The mean square radius and mean inverse radius of a muon around an exponentially smeared nucleus, for l = 1

One particle moves in the 3D continuum with H = −½∇² + V, where V = −1/r + (1/r + 3/2) exp(−3r). Its lowest state with angular momentum l = 1 is ψ, with energy E₀. Enclose the mean square radius ⟨r²⟩ and the mean inverse radius ⟨1/r⟩, using trial functions that are r exp(−κr) times a polynomial of n terms. Bounds are rounded outwards. Widths are taken from the printed bounds; other table entries, intermediate steps and diagnostics use unrounded values.

The bound τ is rounded up, except where it multiplies another number. The table's energies E are rounded up too.

The exponential terms are positive, so V ≥ −1/r, and the second l = 1 level is at least that Coulomb problem's, β = −1/18.

Take the radial trial function φ = g = r exp(−2r/5). Averages over the density g²r² are [rᵏ exp(−μr)] = (128/9375)(k + 4)!/(4/5 + μ)^(k + 5). Hφ = hg, with h = −1/(5r) − 2/25 + (1/r + 3/2) exp(−3r). So E = [h] ≈ −1/25 − 2/25 + 256/651605 + 0.0006203306 ≈ −0.11899, and [h²] ≈ 0.0145889, which before rounding leaves the variance σ² ≈ 0.00043108. By Temple and Eckart, φ's angle to ψ has tan θ ≤ τ = σ/(β − E) = 0.020762/0.063431 ≈ 0.328.

A small angle alone does not bound an unbounded A. But expanding ⟨ψ|A|φ⟩ about either state shows that their means differ by at most τ(Δ + Δ_ψ), where Δ and Δ_ψ are the standard deviations of A in φ and ψ. For A = r², φ has ⟨A⟩ = 375/8 ≈ 46.88 and ⟨A²⟩ = 65625/16, so Δ = 43.64. The gap limits ψ's spread: Aψ's excited part has the energy ½⟨A′²⟩, so Δ_ψ² ≤ ⟨A′²⟩/(2(β − E)) = 31.53⟨r²⟩. The unknown X = ⟨r²⟩ then obeys X ≤ 61.16 + 1.838√X, so X ≤ 77.33. From below, A ≥ 0 is enough (Weinhold): ⟨A⟩ ≥ ⟨ψ|A|φ⟩²/46.88 ≥ (46.88 − 0.3273×43.64)²/(46.88(1 + τ²)) ≈ 20.46.

For A = 1/r, φ has ⟨A⟩ = 1/5 = 0.2 and ⟨A²⟩ = 4/75, so Δ = 0.1155. For l = 1, the kinetic energy T obeys T/2 − 1/r ≥ −1/4, so T ≤ 2(H + 1/4), and Hardy's 1/r² ≤ 8T/9 gives Δ_ψ² ≤ 0.2329 − ⟨A⟩² ≤ 0.4678², with the lower bound found next. So ⟨A⟩ ≤ 0.2000 + 0.3273×(0.1155 + 0.4678) ≈ 0.3910. From below, A ≥ 0 is enough (Weinhold): ⟨A⟩ ≥ ⟨ψ|A|φ⟩²/0.2000 ≥ (0.2000 − 0.3273×0.1155)²/(0.2000(1 + τ²)) ≈ 0.1188.

Each row takes the round κ with the least τ, in a range set by a numerical estimate of ⟨r⟩, with round coefficients up to n = 2 and Ritz vectors beyond, all evaluated in exact rationals. The times leave out the search:
n | κ | ms | E | σ | τ | ⟨r²⟩ in φ | in ψ | ⟨1/r⟩ in φ | in ψ
1 | 2/5 | 0.6 | −0.118986 | 0.0208 | 0.328 | 46.88 | [20.4, 77.4] | 0.2000 | [0.118, 0.391]
2 | 3/5 | 1 | −0.122699 | 0.0122 | 0.182 | 30.15 | [20.6, 41.3] | 0.2418 | [0.190, 0.345]
3 | no smaller τ found | – | – | – | – | – | – | – | –
4 | 3/4 | 3 | −0.122827 | 0.00320 | 0.0476 | 30.88 | [28.2, 33.7] | 0.2424 | [0.229, 0.269]
6 | 4/5 | 7 | −0.122855 | 0.000607 | 0.00903 | 31.33 | [30.8, 31.9] | 0.2419 | [0.2394, 0.2469]
8 | 3/4 | 10 | −0.122856 | 0.000474 | 0.00704 | 31.36 | [30.95, 31.79] | 0.2419 | [0.2399, 0.2458]
12 | 1 | 23 | −0.122856 | 0.000268 | 0.00399 | 31.36 | [31.13, 31.60] | 0.2419 | [0.2408, 0.2441]

The last intervals are 1.5% and 1.4% of their middles wide. Finite differences (uncertified) give ⟨r²⟩ = 31.36 and ⟨1/r⟩ = 0.2419, and the rest of the spectrum from −0.0548, so β keeps 99% of the gap. The worked φ's true tan θ is 0.23, against 0.33. For ⟨r²⟩, the true Δ_ψ is 28.8, against the last row's bound of 30.7.